Casimir bounds for a Heisenberg magnet on a graph of six sites and eleven bonds

Site i has spin sᵢ and spin vector Sᵢ (ħ = 1). Enclose the lowest eigenvalue E₀ of
  (a) H = 3S₁·S₂ + 3S₁·S₃ + S₂·S₄ + S₂·S₅ + S₂·S₆ + S₃·S₄ + S₃·S₅ + S₃·S₆ + 3S₄·S₅ + 3S₄·S₆ + 3S₅·S₆, with all spins 3/2
  (b) H = 3S₁·S₂ + S₁·S₃ + 2S₂·S₄ + 2S₂·S₅ + 2S₂·S₆ + 3S₃·S₄ + 3S₃·S₅ + S₃·S₆ + S₄·S₅ + S₄·S₆ + S₅·S₆, with all spins 1/2

(a) Giving each term its own lowest eigenvalue, E₀ ≥ −315/4. Larger blocks can do better, and the addition of angular momenta solves some of them.

If the spins of two groups of sites add up to p ≥ q, the scalar product of their spin vectors is at least −q(p + 1). Allowing stars (a site with some of its neighbours), write H as the sum of the left sides in
  3S₁·(S₂ + S₃) ≥ −3·(3/2)·4 = −18
  (1/2)S₄·(S₅ + S₆) ≥ −(1/2)·(3/2)·4 = −3
  S₄·(S₂ + S₃ + S₅ + S₆) ≥ −(3/2)·7 = −21/2
  (1/2)S₅·(S₄ + S₆) ≥ −3
  S₅·(S₂ + S₃ + S₄ + S₆) ≥ −21/2
  (1/2)S₆·(S₄ + S₅) ≥ −3
  S₆·(S₂ + S₃ + S₄ + S₅) ≥ −21/2
The shared terms add up: 1/2 + 1 + 1/2 + 1 = 3 for S₄·S₅, S₄·S₆, S₅·S₆. So E₀ ≥ −117/2 = −58.5.

Over all pairs of a group with total spin S, Σ Sᵢ·Sⱼ = [S(S+1) − Σ sᵢ(sᵢ+1)]/2. Allowing fully connected groups, write H as the sum of the left sides in
  3S₁·(S₂ + S₃) ≥ −18
  S₂·S₄ + S₂·S₅ + S₂·S₆ + S₄·S₅ + S₄·S₆ + S₅·S₆ ≥ (0 − 4·(15/4))/2 = −15/2
  S₃·S₄ + S₃·S₅ + S₃·S₆ + S₄·S₅ + S₄·S₆ + S₅·S₆ ≥ −15/2
  S₄·S₅ + S₄·S₆ + S₅·S₆ ≥ (3/4 − 3·(15/4))/2 = −21/4
Here 1 + 1 + 1 = 3 for S₄·S₅, S₄·S₆, S₅·S₆. So E₀ ≥ −153/4 = −38.25. Allowing bipartite blocks (two groups with every bond between them) gains nothing.

For an upper bound, take the state with
  S₂ + S₃ (spin 3) and S₁ + S₆ (spin 3) coupled to spin 0, with scalar product −12
  the singlet S₄·S₅ = −15/4
In a group of sites at its largest spin p, Sᵢ acts as sᵢ/p times the group's spin, and an inner bond gives sᵢsⱼ. A bond between separate factors of the state gives ⟨Sᵢᶻ⟩⟨Sⱼᶻ⟩. This gives ⟨H⟩ = 3·(−3) + 3·(−3) − 3 − 3 + 3·(−15/4) = −141/4 = −35.25.

Hence −38.25 ≤ E₀ ≤ −35.25, a gap of 8.5% of the trial energy's depth below the spectrum's mean (at 0). Numerically (uncertified) E₀ ≈ −35.7500, so the lower bound has 83% of the slack.

(b) Term by term, E₀ ≥ −15.

Allowing stars, write H as the sum of the left sides in
  (3/2)S₁·S₂ ≥ −(3/2)·(1/2)·(3/2) = −9/8
  (3/2)S₂·(S₁ + S₄ + S₅ + S₆) ≥ −(3/2)·(1/2)·3 = −9/4
  (3/2)S₃·(S₄ + S₅) ≥ −(3/2)·(1/2)·2 = −3/2
  S₃·(S₁ + S₄ + S₅ + S₆) ≥ −(1/2)·3 = −3/2
  (1/2)S₄·(S₂ + S₃ + S₅ + S₆) ≥ −(1/2)·(1/2)·3 = −3/4
  (1/2)S₅·(S₂ + S₃ + S₄ + S₆) ≥ −3/4
  (1/2)S₆·(S₂ + S₄ + S₅) ≥ −(1/2)·(1/2)·(5/2) = −5/8
Here 3/2 + 3/2 = 3 for S₁·S₂; 3/2 + 1/2 = 2 for S₂·S₄, S₂·S₅, S₂·S₆; 3/2 + 1 + 1/2 = 3 for S₃·S₄, S₃·S₅; 1/2 + 1/2 = 1 for S₄·S₅, S₄·S₆, S₅·S₆. So E₀ ≥ −17/2 = −8.5.

Allowing fully connected groups, write H as the sum of the left sides in
  (3/2)S₁·S₂ ≥ −9/8
  (1/2)S₂·(S₁ + S₄ + S₅) ≥ −5/8
  S₂·(S₁ + S₄ + S₅ + S₆) ≥ −3/2
  (1/2)S₃·(S₄ + S₅) ≥ −(1/2)·(1/2)·2 = −1/2
  S₃·(S₁ + S₄ + S₅) ≥ −(1/2)·(5/2) = −5/4
  (1/2)[S₂·S₄ + S₂·S₆ + S₄·S₆] ≥ (1/2)(3/4 − 3·(3/4))/2 = −3/8
  (1/2)[S₂·S₅ + S₂·S₆ + S₅·S₆] ≥ −3/8
  S₃·S₄ + S₃·S₅ + S₄·S₅ ≥ (3/4 − 3·(3/4))/2 = −3/4
  (1/2)[S₃·S₄ + S₃·S₆ + S₄·S₆] ≥ −3/8
  (1/2)[S₃·S₅ + S₃·S₆ + S₅·S₆] ≥ −3/8
Here 3/2 + 1/2 + 1 = 3 for S₁·S₂; 1/2 + 1 + 1/2 = 2 for S₂·S₄, S₂·S₅; 1 + 1/2 + 1/2 = 2 for S₂·S₆; 1/2 + 1 + 1 + 1/2 = 3 for S₃·S₄, S₃·S₅; 1/2 + 1/2 = 1 for S₄·S₆, S₅·S₆, S₃·S₆. So E₀ ≥ −29/4 = −7.25. Allowing bipartite blocks gains nothing.

For an upper bound, take 2a + 2b + c, where a = (1,2)(3,4)(5,6), b = (1,2)(3,5)(4,6), c = (1,3)(2,4)(5,6) are products of singlets (↑↓ − ↓↑)/√2. Between two of them, Sᵢ·Sⱼ is −3/4 or 3/4 times the overlap if their bonds link i to j in an odd or even number of steps, and otherwise 0. So
  ⟨a|H|a⟩ = (3/4)(−3 − 3 − 1) = −21/4
  ⟨a|b⟩ = 1/2, ⟨a|H|b⟩ = (3/8)(−3 − 3 − 3 + 1 + 1 − 1 − 1) = −27/8
  ⟨a|c⟩ = 1/2, ⟨a|H|c⟩ = (3/8)(−3 − 1 − 2 − 3 − 1) = −15/4
  ⟨b|H|b⟩ = (3/4)(−3 − 3 − 1) = −21/4
  ⟨b|c⟩ = 1/4, ⟨b|H|c⟩ = (3/16)(−3 − 1 − 2 − 2 + 2 − 3 − 3 + 1 + 1 − 1 − 1) = −9/4
  ⟨c|H|c⟩ = (3/4)(−1 − 2 − 1) = −3
and ⟨H⟩ = [4·(−21/4) + 8·(−27/8) + 4·(−15/4) + 4·(−21/4) + 4·(−9/4) − 3]/[4 + 8·(1/2) + 4·(1/2) + 4 + 4·(1/4) + 1] = −6.

Hence −7.25 ≤ E₀ ≤ −6, a gap of 21% of the trial energy's depth below the spectrum's mean (at 0). Numerically E₀ ≈ −6.0791, so the lower bound has 94% of the slack.